BH⁵⁺ at a bond length of 0.15: bounding the mean distance from the nucleus of charge 5 from both sides by a moment bootstrap

An electron moves around two fixed nuclei on the z axis: A, of charge 5, at z = −0.075, and B, of charge 1, at z = 0.075. The boron nucleus is A, not B. The electron's distances are a from A and b from B. E is the ground-state energy. In atomic units, without the constant Coulomb energy between A and B,
  H = −∇²/2 + V, with V = −5/a − 1/b.
Take it as known from a trial state that E ≤ −16.826. The trial state's other means are not bounds, however. The task is to bound the mean distance from the nucleus of charge 5 in the exact state, without a basis set.

The configurations are |a − b| ≤ 0.15 ≤ a + b. Let c = (a² + b² − 0.0225)/(2ab), the cosine of the angle between the directions to A and B. The lowest state is unique and has no nodes, so it is a function of a and b. With Δ = ∇²,
  |∇a|² = 1, |∇b|² = 1, ∇a·∇b = c, Δa = 2/a, Δb = 2/b.
The quantity to bound is the mean of O = a. In the trial state, which comes from a large variational calculation, this mean is about 0.268 (computed).

Let ψ be the lowest state, ⟨X⟩ the mean of X with weight |ψ|², and g = ∇ ln ψ. For any function f, ⟨f(H − E)⟩ = 0, which after integrating by parts reads
  ⟨f|g|²/2 + f(V − E) − Δf/4⟩ = 0.
For any vector field Y, integrating by parts gives
  ⟨Y·g + div Y/2⟩ = 0,
where div(h∇v) = ∇h·∇v + hΔv. Here Y and ∇f must stay bounded near the charges, have no jumps, and grow at most like a power, so that no boundary term is left. The bootstrap keeps a few of these identities, forgets that they come from a wave function, and allows any probability distribution of the configuration and of g that satisfies them. The bound is the most extreme mean of any allowed distribution. An identity that this distribution already satisfies can't improve it alone. One that it violates may not either, if other distributions tie with it. To prove a bound, add the identities with multipliers, so that f and Y become sums. Completing the square in g gives
  ⟨f(V − E) − Δf/4 + div Y/2 − |Y|²/(2f)⟩ ≤ 0, provided that f ≥ 0.
As f ≥ 0, this stays true with E raised to −16.826. Call the function in these brackets U. Then if O + U ≥ C everywhere, ⟨O⟩ ≥ C, and if O − U ≤ C everywhere, ⟨O⟩ ≤ C. “Proved” means that this was verified rigorously for all configurations by Bernstein subdivision. Proved bounds are rounded outwards. Limits are for ε → 0⁺, and a vanishing probability can still add to a mean that is large there. The distributions are rounded, so they meet even the kept identities only to within about 3% of their terms.

Each round scans a list of 27 simple identities for single additions, taking each f with its matching Y. It also looks for groups, by adding all the identities up to some degree and, if they gain, dropping the least useful in turn. It sets aside additions that gain too little, are numerically doubtful, or would bring more than 6 new identities or 14 in all. Of the rest it keeps the one with the largest estimate of ln(old gap/new gap)/(n + 1), even if another has a better bound. Here n is the number of identities added, and the gap is to the trial state's mean of O. Any other additions shown are picked afterwards, and only if their bounds are worse and don't nearly tie. The tests on the distributions also come afterwards, and play no part in the choice.

First the lower bound. Start with (1), (2) and (3):
  (1) f = 1: ⟨|g|²⟩/2 − 5⟨1/a⟩ − ⟨1/b⟩ − E = 0.
  (2) Y = ∇a: ⟨∇a·g⟩ + ⟨1/a⟩ = 0.
  (3) Y = ∇b: ⟨∇b·g⟩ + ⟨1/b⟩ = 0.
With f = 0.01 and Y = 0.07∇a + 0.01∇b, ⟨O⟩ ≥ 0.131 is proved.

Round 1. Some of the candidate identities:
  (4) f = a: ⟨a|g|²⟩/2 − ⟨1/a⟩/2 − 5 − ⟨a/b⟩ − E⟨a⟩ = 0.
  (5) Y = a∇a: ⟨a∇a·g⟩ + 3/2 = 0.
  (6) Y = a∇b: ⟨a∇b·g⟩ + ⟨a/b⟩ + ⟨c⟩/2 = 0.
  (7) f = b: ⟨b|g|²⟩/2 − ⟨1/b⟩/2 − 1 − 5⟨b/a⟩ − E⟨b⟩ = 0.
  (8) Y = b∇a: ⟨b∇a·g⟩ + ⟨b/a⟩ + ⟨c⟩/2 = 0.
  (9) Y = b∇b: ⟨b∇b·g⟩ + 3/2 = 0.
  (10) f = a²: ⟨a²|g|²⟩/2 − 3/2 − ⟨a²/b⟩ − 5⟨a⟩ − E⟨a²⟩ = 0.
  (11) Y = a²∇a: ⟨a²∇a·g⟩ + 2⟨a⟩ = 0.
  (12) Y = a²∇b: ⟨a²∇b·g⟩ + ⟨a²/b⟩ + ⟨ac⟩ = 0.
Adding identities to those kept so far would give (computed):
  (4), (5) and (6): ⟨O⟩ ≥ 0.178
  (7), (8) and (9): ⟨O⟩ ≥ 0.213
  (10), (11) and (12): ⟨O⟩ ≥ 0.137
Keep (7), (8) and (9). Leaving one of them out would give, for example (computed):
  (7) and (8) alone: ⟨O⟩ ≥ 0.189
  (7) and (9) alone: ⟨O⟩ ≥ 0.141
With f = 0.0774 + 0.0454b and Y = (0.35 + 0.5b)∇a + (0.11 − 0.1b)∇b, ⟨O⟩ ≥ 0.212 is proved.
The allowed distribution with the smallest ⟨O⟩ is about this one (computed), which no wave function has:
  probability 0.86 at a = 0.156, b = 0.222 (on the side of A), with g = −5.27∇a − ∇b
  probability 0.091 at a = 0.232, b = 0.082 (on the axis, on the side of B), with g = −4.82∇a − 1.3∇b
  probability 0.049 at a = 0.3, b = 0.45 (on the axis, on the side of A), with g = −5.88∇a − 0.66∇b
  probability 0.043ε at a = 1/ε, b = 1/ε + 0.15 (far away, on the axis, on the side of A), with g = −11∇a + 2.2∇b

Round 2. Some of the candidate identities, tested on this distribution with E = −16.826:
  (13) f = ab: ⟨ab|g|²⟩/2 − ⟨a/b⟩/2 − ⟨b/a⟩/2 − ⟨a⟩ − 5⟨b⟩ − ⟨c⟩/2 − E⟨ab⟩ = 0.
    Here the left side tends to +∞.
  (14) Y = ab∇b: ⟨ab∇b·g⟩ + 3⟨a⟩/2 + ⟨bc⟩/2 = 0.
    Here the left side tends to −∞.
  (5) as above.
    Here the left side is −1.41 + 1.50 ≈ 0.09.
  (15) Y = ab∇a: ⟨ab∇a·g⟩ + 3⟨b⟩/2 + ⟨ac⟩/2 = 0.
    Here the left side tends to −∞.
  (16) f = b²: ⟨b²|g|²⟩/2 − 3/2 − 5⟨b²/a⟩ − ⟨b⟩ − E⟨b²⟩ = 0.
    Here the left side tends to +∞.
  (17) Y = b²∇a: ⟨b²∇a·g⟩ + ⟨b²/a⟩ + ⟨bc⟩ = 0.
    Here the left side tends to −∞.
  (18) Y = b²∇b: ⟨b²∇b·g⟩ + 2⟨b⟩ = 0.
    Here the left side tends to −∞.
  (6) as above.
    Here the left side is −1.26 + 0.89 + 0.39 ≈ 0.02.
  (4) as above.
    Here the left side is 4.83 − 3.03 − 5.00 − 0.89 + 3.58 ≈ −0.51.
Adding identities to those kept so far would give (computed):
  (5): ⟨O⟩ ≥ 0.217
  (16), (17) and (18): ⟨O⟩ ≥ 0.233
  (6): ⟨O⟩ ≥ 0.215
  (4), (5) and (6): ⟨O⟩ ≥ 0.219
  (13), (14) and (15): ⟨O⟩ ≥ 0.234
Keep (13), (14) and (15). Leaving one of them out would give, for example (computed):
  (13) and (14) alone: ⟨O⟩ ≥ 0.227
  (13) and (15) alone: ⟨O⟩ ≥ 0.226
With f = 0.0649 − 0.035b + 0.006ab and Y = (0.29 + 0.06b + 0.33ab)∇a + (0.056 − 0.08b − 0.36ab)∇b, ⟨O⟩ ≥ 0.232 is proved.
The allowed distribution with the smallest ⟨O⟩ is about this one (computed), which no wave function has:
  probability 0.69 at a = 0.176, b = 0.215 (on the side of A), with g = −5.48∇a − 0.44∇b
  probability 0.2 at a = 0.44, b = 0.57 (on the side of A), with g = −8.76∇a + 1.7∇b
  probability 0.11 at a = 0.225, b = 0.075 (on the axis, on the side of B), with g = −4.81∇a − 0.7∇b
  probability 1.2ε at a = ε, b = 0.15 + ε (at A), with g = −5.01∇a − 0.74∇b

Round 3. Some of the candidate identities, tested on this distribution with E = −16.826:
  (4) as above.
    Here the left side is 4.63 − 3.03 − 5.00 − 1.05 + 3.94 ≈ −0.51.
  (5) as above.
    Here the left side is −1.46 + 1.50 ≈ 0.04.
  (12) as above.
    Here the left side is −0.394 + 0.242 + 0.200 ≈ 0.048.
  (18) as above.
    Here the left side is −0.596 + 0.541 ≈ −0.055.
Adding identities to those kept so far would give (computed):
  (4) and (5): ⟨O⟩ ≥ 0.254
  (12): ⟨O⟩ ≥ 0.243
  (18): ⟨O⟩ ≥ 0.237
Keep (4) and (5). Leaving one of them out would give, for example (computed):
  (5) alone: ⟨O⟩ ≥ 0.236
  (4) alone: ⟨O⟩ ≥ 0.244
With f = 0.08502 − 0.118a + 0.038b + 0.022ab and Y = (0.343 − 0.5a + 0.36b + 0.1ab)∇a + (0.091 − 0.06b − 0.1ab)∇b, ⟨O⟩ ≥ 0.2534 is proved.
The allowed distribution with the smallest ⟨O⟩ is about this one (computed), which no wave function has:
  probability 0.433 at a = 0.374, b = 0.424 (on the side of A), with g = −5.36∇a − 0.82∇b
  probability 0.43 at a = 0.135, b = 0.179 (on the side of A), with g = −4.48∇a − ∇b
  probability 0.082 at a = 0.216, b = 0.066 (on the axis, on the side of B), with g = −4.17∇a − 1.37∇b
  probability 0.035 at a = 0.04, b = 0.19 (on the axis, on the side of A), with g = −4.47∇a − 0.9∇b
  probability 0.02 at a = 0.65, b = 0.5 (on the axis, on the side of B), with g = −6.69∇a − 0.83∇b

Round 4. Some of the candidate identities, tested on this distribution with E = −16.826:
  (6) as above.
    Here the left side is −1.36 + 1.01 + 0.39 ≈ 0.04.
  (18) as above.
    Here the left side is −0.550 + 0.565 ≈ 0.015.
Adding identities to those kept so far would give (computed):
  (6): ⟨O⟩ ≥ 0.2547
  (18): no gain (meaning under about 1% of what is left to gain)
  (6) and (18): ⟨O⟩ ≥ 0.2567
Keep (6) and (18). With f = 0.10114 − 0.084a − 0.0107b + 0.025ab and Y = (0.447 − 0.4a + 0.091b + 0.34ab)∇a + (0.067 + 0.13a − 0.08b − 0.45ab + 0.1b²)∇b, ⟨O⟩ ≥ 0.2564 is proved.

Now the upper bound. Start with (1), (2) and (3).
No bound is found with these alone, so the search first adds (10), (11) and (12).
With f = 0.001899 + 0.17851a² and Y = (0.0095 + 0.857a²)∇a + (0.0019 + 0.1785a²)∇b, ⟨O⟩ ≤ 0.27 is proved.
The allowed distribution with the largest ⟨O⟩ is about this one (computed), which no wave function has:
  probability 0.356 at a = 0.4, b = 0.55 (on the axis, on the side of A), with g = −4.81∇a − ∇b
  probability 0.34 at a = 0.104, b = 0.154 (on the side of A), with g = −4.9∇a − ∇b
  probability 0.17 at a = 0.35, b = 0.2 (on the axis, on the side of B), with g = −4.82∇a − ∇b
  probability 0.06 at a = 0.43, b = 0.28 (on the axis, on the side of B), with g = −4.81∇a − ∇b
  probability 0.051 at a = 0.08, b = 0.23 (on the axis, on the side of A), with g = −4.93∇a − ∇b
  probability 0.023 at a = 0.11, b = 0.11 (in the midplane), with g = −4.9∇a − ∇b
  probability 0.37ε at a = 0.15 + ε, b = ε (at B), with g = −4.87∇a − ∇b

Round 1. Some of the candidate identities, tested on this distribution with E = −16.826:
  (5) as above.
    Here the left side is −1.55 + 1.50 ≈ −0.05.
  (17) as above.
    Here the left side is −0.753 + 0.413 + 0.278 ≈ −0.062.
  (18) as above.
    Here the left side is −0.732 + 0.626 ≈ −0.106.
  (13) as above.
    Here the left side is 1.74 − 0.49 − 0.65 − 0.27 − 1.57 − 0.38 + 1.75 ≈ 0.13.
  (4) as above.
    Here the left side is 4.46 − 2.82 − 5.00 − 0.97 + 4.54 ≈ 0.21.
  (6) as above.
    Here the left side is −1.45 + 0.97 + 0.38 ≈ −0.10.
  (9) as above.
    Here the left side is −1.65 + 1.50 ≈ −0.15.
  (8) as above.
    Here the left side is −1.79 + 1.30 + 0.38 ≈ −0.11.
Adding identities to those kept so far would give (computed):
  (5): ⟨O⟩ ≤ 0.26967
  (13), (17) and (18): ⟨O⟩ ≤ 0.26856
  (4), (5) and (6): ⟨O⟩ ≤ 0.26967
  (9): ⟨O⟩ ≤ 0.26963
  (8): no gain
Keep (13), (17) and (18). Leaving one of them out would give, for example (computed):
  (17) and (18) alone: ⟨O⟩ ≤ 0.26965
  (13) and (17) alone: no gain
With f = 0.00387 + 0.19397a² − 0.02ab and Y = (0.0188 + 0.916a² − 0.038b²)∇a + (0.00363 + 0.148a² − 0.022b²)∇b, ⟨O⟩ ≤ 0.26861 is proved.
The allowed distribution with the largest ⟨O⟩ is about this one (computed), which no wave function has:
  probability 0.378 at a = 0.39, b = 0.47 (on the side of A), with g = −5.04∇a − 0.72∇b
  probability 0.35 at a = 0.129, b = 0.196 (on the side of A), with g = −4.94∇a − 0.8∇b
  probability 0.094 at a = 0.52, b = 0.37 (on the axis, on the side of B), with g = −4.98∇a − 0.77∇b
  probability 0.073 at a = 0.24, b = 0.09 (on the axis, on the side of B), with g = −4.88∇a − 0.82∇b
  probability 0.07 at a = 0.1, b = 0.09 (on the side of B), with g = −4.91∇a − 0.88∇b
  probability 0.035 at a = 0.05, b = 0.2 (on the axis, on the side of A), with g = −4.71∇a − 0.75∇b

Round 2. Some of the candidate identities, tested on this distribution with E = −16.826:
  (6) as above.
    Here the left side is −1.38 + 0.96 + 0.39 ≈ −0.03.
  (15) as above.
    Here the left side is −0.563 + 0.451 + 0.118 ≈ 0.006.
  (19) f = ab²: ⟨ab²|g|²⟩/2 − 3⟨a⟩/2 − ⟨b²/a⟩/2 − ⟨ab⟩ − 5⟨b²⟩ − ⟨bc⟩ − E⟨ab²⟩ = 0.
    Here the left side is 0.676 − 0.402 − 0.190 − 0.099 − 0.562 − 0.261 + 0.694 ≈ −0.144.
  (20) Y = a²b∇a: ⟨a²b∇a·g⟩ + 2⟨ab⟩ + ⟨a²c⟩/2 = 0.
    Here the left side is −0.218 + 0.198 + 0.044 ≈ 0.024.
  (21) Y = a³∇a: ⟨a³∇a·g⟩ + 5⟨a²⟩/2 = 0.
    Here the left side is −0.215 + 0.234 ≈ 0.019.
  (14) as above.
    Here the left side is −0.534 + 0.402 + 0.130 ≈ −0.002.
  (22) Y = a³∇b: ⟨a³∇b·g⟩ + ⟨a³/b⟩ + 3⟨a²c⟩/2 = 0.
    Here the left side is −0.209 + 0.099 + 0.132 ≈ 0.022.
  (5) as above.
    Here the left side is −1.51 + 1.50 ≈ −0.01.
Adding identities to those kept so far would give (computed):
  (6): ⟨O⟩ ≤ 0.26843
  (14): ⟨O⟩ ≤ 0.26855
  (5): ⟨O⟩ ≤ 0.26851
  (15), (19), (20), (21) and (22): ⟨O⟩ ≤ 0.26806
Keep (15), (19), (20), (21) and (22). Leaving one of them out would give, for example (computed):
  (15), (19), (20) and (21) alone: ⟨O⟩ ≤ 0.26845
  (15), (19), (20) and (22) alone: ⟨O⟩ ≤ 0.26849
With f = 0.000007 + 0.18098a² − 0.005ab + 0.00518ab² and Y = (0.975a² − 0.035ab − 0.0046b² − 0.28a³ + 0.06a²b)∇a + (0.00066 + 0.0985a² − 0.007b² + 0.25a³)∇b, ⟨O⟩ ≤ 0.26809 is proved.

Together, 0.2564 ≤ ⟨O⟩ ≤ 0.26809.